Temple's inequality by Wick ordering in three dimensions

(a) A particle in three dimensions has H = −∇² + V with V = x⁴/4 + x²y²/10 + 2y⁴ + y²z²/5 + z⁴/10 (ħ²/2m = 1). E₀ is its lowest energy. Enclose E₀ from the mean and variance of H in a Gaussian.
(b) As in (a), with V = x⁴/4 + x²y²/4 + 2y⁴ + y²z²/5 + z⁴/10.
(c) As in (a), with V = x⁴/4 + 2x²y² + 2y⁴ + y²z²/5 + z⁴/10.

Bounds are rounded outwards (lower ones down, upper ones up), and energy variances are rounded up. Gaps and percentages come from the rounded numbers as printed.

(a) The ground state is unchanged by every reversal of coordinates that keeps V; let E₁ be the next such level. With V₀ = 4x²/9 + 16y²/9 + 4z²/9,
  V − V₀ = (1/4)(x² + y²/5 − 8/9)² + (199/100)(y² + 10z²/199 − 760/1791)² + (189/1990)(z² − 460/243)² − 1960/2187
V₀'s first such excited state is the one that grows as x² times its Gaussian, at 2/3 + 4/3 + 2/3 + 4/3 + 4/3 = 16/3, so E₁ ≥ 16/3 − 1960/2187 > 22/5 = ρ. If E₁ ≥ ρ, then (H − E₀)(H − ρ) ≥ 0, so a state of mean energy η < ρ and variance σ² gives Temple's bounds η − σ²/(ρ − η) ≤ E₀ ≤ η.

If a Gaussian φ² gives x the variance α, the Wick powers :x²: = x² − α, :x³: = x³ − 3αx and :x⁴: = x⁴ − 6αx² + 3α² are orthogonal, with ⟨(:xⁿ:)²⟩ = n!αⁿ. Mixed powers are their products. In them, the constant term of Hφ/φ is η and the rest gives σ².

Take φ = e^(−x²/2 − y² − z²/2), with variances (1/2, 1/4, 1/2). Then
  Hφ/φ = x⁴/4 + x²y²/10 + 2y⁴ + y²z²/5 + z⁴/10 − x² − 4y² − z² + 4
    = (1/4):x⁴: + (1/10):x²y²: + 2:y⁴: + (1/5):y²z²: + (1/10):z⁴: − (9/40):x²: − (17/20):y²: − (13/20):z²: + 107/40
  σ² = (1/4)²(3/2) + (1/10)²(1/16) + 2²(3/32) + (1/5)²(1/16) + (1/10)²(3/2) + (9/40)²(1/2) + (17/20)²(1/8) + (13/20)²(1/2) ≤ 0.814
with 46% of that from :y⁴:. So η = 107/40 and E₀ ≥ 107/40 − 0.814/(22/5 − 107/40) = 30403/13800 > 2.20.

Take φ = e^(−x²/2 − y² − z²/3), with variances (1/2, 1/4, 3/4). Then
  Hφ/φ = x⁴/4 + x²y²/10 + 2y⁴ + y²z²/5 + z⁴/10 − x² − 4y² − 4z²/9 + 11/3
    = (1/4):x⁴: + (1/10):x²y²: + 2:y⁴: + (1/5):y²z²: + (1/10):z⁴: − (9/40):x²: − (4/5):y²: + (1/18):z²: + 251/96
  σ² = (1/4)²(3/2) + (1/10)²(1/16) + 2²(3/32) + (1/5)²(9/64) + (1/10)²(243/32) + (9/40)²(1/2) + (4/5)²(1/8) + (1/18)²(9/8) ≤ 0.66
with 57% of that from :y⁴:. So η = 251/96 and E₀ ≥ 251/96 − 0.66/(22/5 − 251/96) > 2.24.

So 2.24 ≤ E₀ ≤ 2.62, a gap of 15% of the zero-point energy. Numerically (uncertified) E₀ ≈ 2.555. On the same scale the lower bounds 2.20 and 2.24 miss it by 14% and 12%, and the upper bounds 2.68 and 2.62 by 4.9% and 2.5%.

(b) With V₀ = 4x²/9 + 16y²/9 + 4z²/9,
  V − V₀ = (1/4)(x² − y²/2 − 8/9)² + (31/16)(y² + 8z²/155 − 16/31)² + (147/1550)(z² − 340/189)² + x²y²/2 − 248/243
V₀'s first such excited state is the one that grows as x² times its Gaussian, at 2/3 + 4/3 + 2/3 + 4/3 + 4/3 = 16/3, so E₁ ≥ 16/3 − 248/243 > 43/10 = ρ.

Take φ = e^(−x²/2 − y² − z²/2), with variances (1/2, 1/4, 1/2). Then
  Hφ/φ = x⁴/4 + x²y²/4 + 2y⁴ + y²z²/5 + z⁴/10 − x² − 4y² − z² + 4
    = (1/4):x⁴: + (1/4):x²y²: + 2:y⁴: + (1/5):y²z²: + (1/10):z⁴: − (3/16):x²: − (31/40):y²: − (13/20):z²: + 431/160
  σ² = (1/4)²(3/2) + (1/4)²(1/16) + 2²(3/32) + (1/5)²(1/16) + (1/10)²(3/2) + (3/16)²(1/2) + (31/40)²(1/8) + (13/20)²(1/2) ≤ 0.795
with 47% of that from :y⁴:. So η = 431/160 and E₀ ≥ 431/160 − 0.795/(43/10 − 431/160) = 18083/8224 > 2.198.

Take φ = e^(−x²/2 − y² − z²/3), with variances (1/2, 1/4, 3/4). Then
  Hφ/φ = x⁴/4 + x²y²/4 + 2y⁴ + y²z²/5 + z⁴/10 − x² − 4y² − 4z²/9 + 11/3
    = (1/4):x⁴: + (1/4):x²y²: + 2:y⁴: + (1/5):y²z²: + (1/10):z⁴: − (3/16):x²: − (29/40):y²: + (1/18):z²: + 79/30
  σ² = (1/4)²(3/2) + (1/4)²(1/16) + 2²(3/32) + (1/5)²(9/64) + (1/10)²(243/32) + (3/16)²(1/2) + (29/40)²(1/8) + (1/18)²(9/8) ≤ 0.641
with 59% of that from :y⁴:. So η = 79/30 and E₀ ≥ 79/30 − 0.641/(43/10 − 79/30) = 33731/15000 > 2.248.

So 2.248 ≤ E₀ ≤ 2.634, a gap of 15% of the zero-point energy. Numerically (uncertified) E₀ ≈ 2.5783. On the same scale the lower bounds 2.198 and 2.248 miss it by 15% and 13%, and the upper bounds 2.694 and 2.634 by 4.5% and 2.2%.

(c) With V₀ = 9x²/16 + 9y²/4 + 9z²/16,
  V − V₀ = (1/4)(x² + 2y² − 9/8)² + (y² + z²/10 − 9/16)² + (9/100)(z² − 5/2)² + x²y² − 153/128
V₀'s first such excited state is the one that grows as x² times its Gaussian, at 3/4 + 3/2 + 3/4 + 3/2 + 3/2 = 6, so E₁ ≥ 6 − 153/128 > 24/5 = ρ.

Take φ = e^(−x²/2 − y² − z²/2), with variances (1/2, 1/4, 1/2). Then
  Hφ/φ = x⁴/4 + 2x²y² + 2y⁴ + y²z²/5 + z⁴/10 − x² − 4y² − z² + 4
    = (1/4):x⁴: + 2:x²y²: + 2:y⁴: + (1/5):y²z²: + (1/10):z⁴: + (1/4):x²: + (1/10):y²: − (13/20):z²: + 233/80
  σ² = (1/4)²(3/2) + 2²(1/16) + 2²(3/32) + (1/5)²(1/16) + (1/10)²(3/2) + (1/4)²(1/2) + (1/10)²(1/8) + (13/20)²(1/2) ≤ 0.98
with 38% of that from :y⁴:. So η = 233/80 and E₀ ≥ 233/80 − 0.98/(24/5 − 233/80) = 28911/12080 > 2.393.

Take φ = e^(−5x²/8 − y² − 3z²/8), with variances (2/5, 1/4, 2/3). Then
  Hφ/φ = x⁴/4 + 2x²y² + 2y⁴ + y²z²/5 + z⁴/10 − 25x²/16 − 4y² − 9z²/16 + 4
    = (1/4):x⁴: + 2:x²y²: + 2:y⁴: + (1/5):y²z²: + (1/10):z⁴: − (37/80):x²: − (1/15):y²: − (9/80):z²: + 1717/600
  σ² = (1/4)²(384/625) + 2²(1/25) + 2²(3/32) + (1/5)²(1/9) + (1/10)²(128/27) + (37/80)²(8/25) + (1/15)²(1/8) + (9/80)²(8/9) ≤ 0.706
with 53% of that from :y⁴:. So η = 1717/600 and E₀ ≥ 1717/600 − 0.706/(24/5 − 1717/600) > 2.497.

So 2.497 ≤ E₀ ≤ 2.862, a gap of 13% of the zero-point energy. Numerically (uncertified) E₀ ≈ 2.8025. On the same scale the lower bounds 2.393 and 2.497 miss it by 15% and 11%, and the upper bounds 2.913 and 2.862 by 3.9% and 2.1%.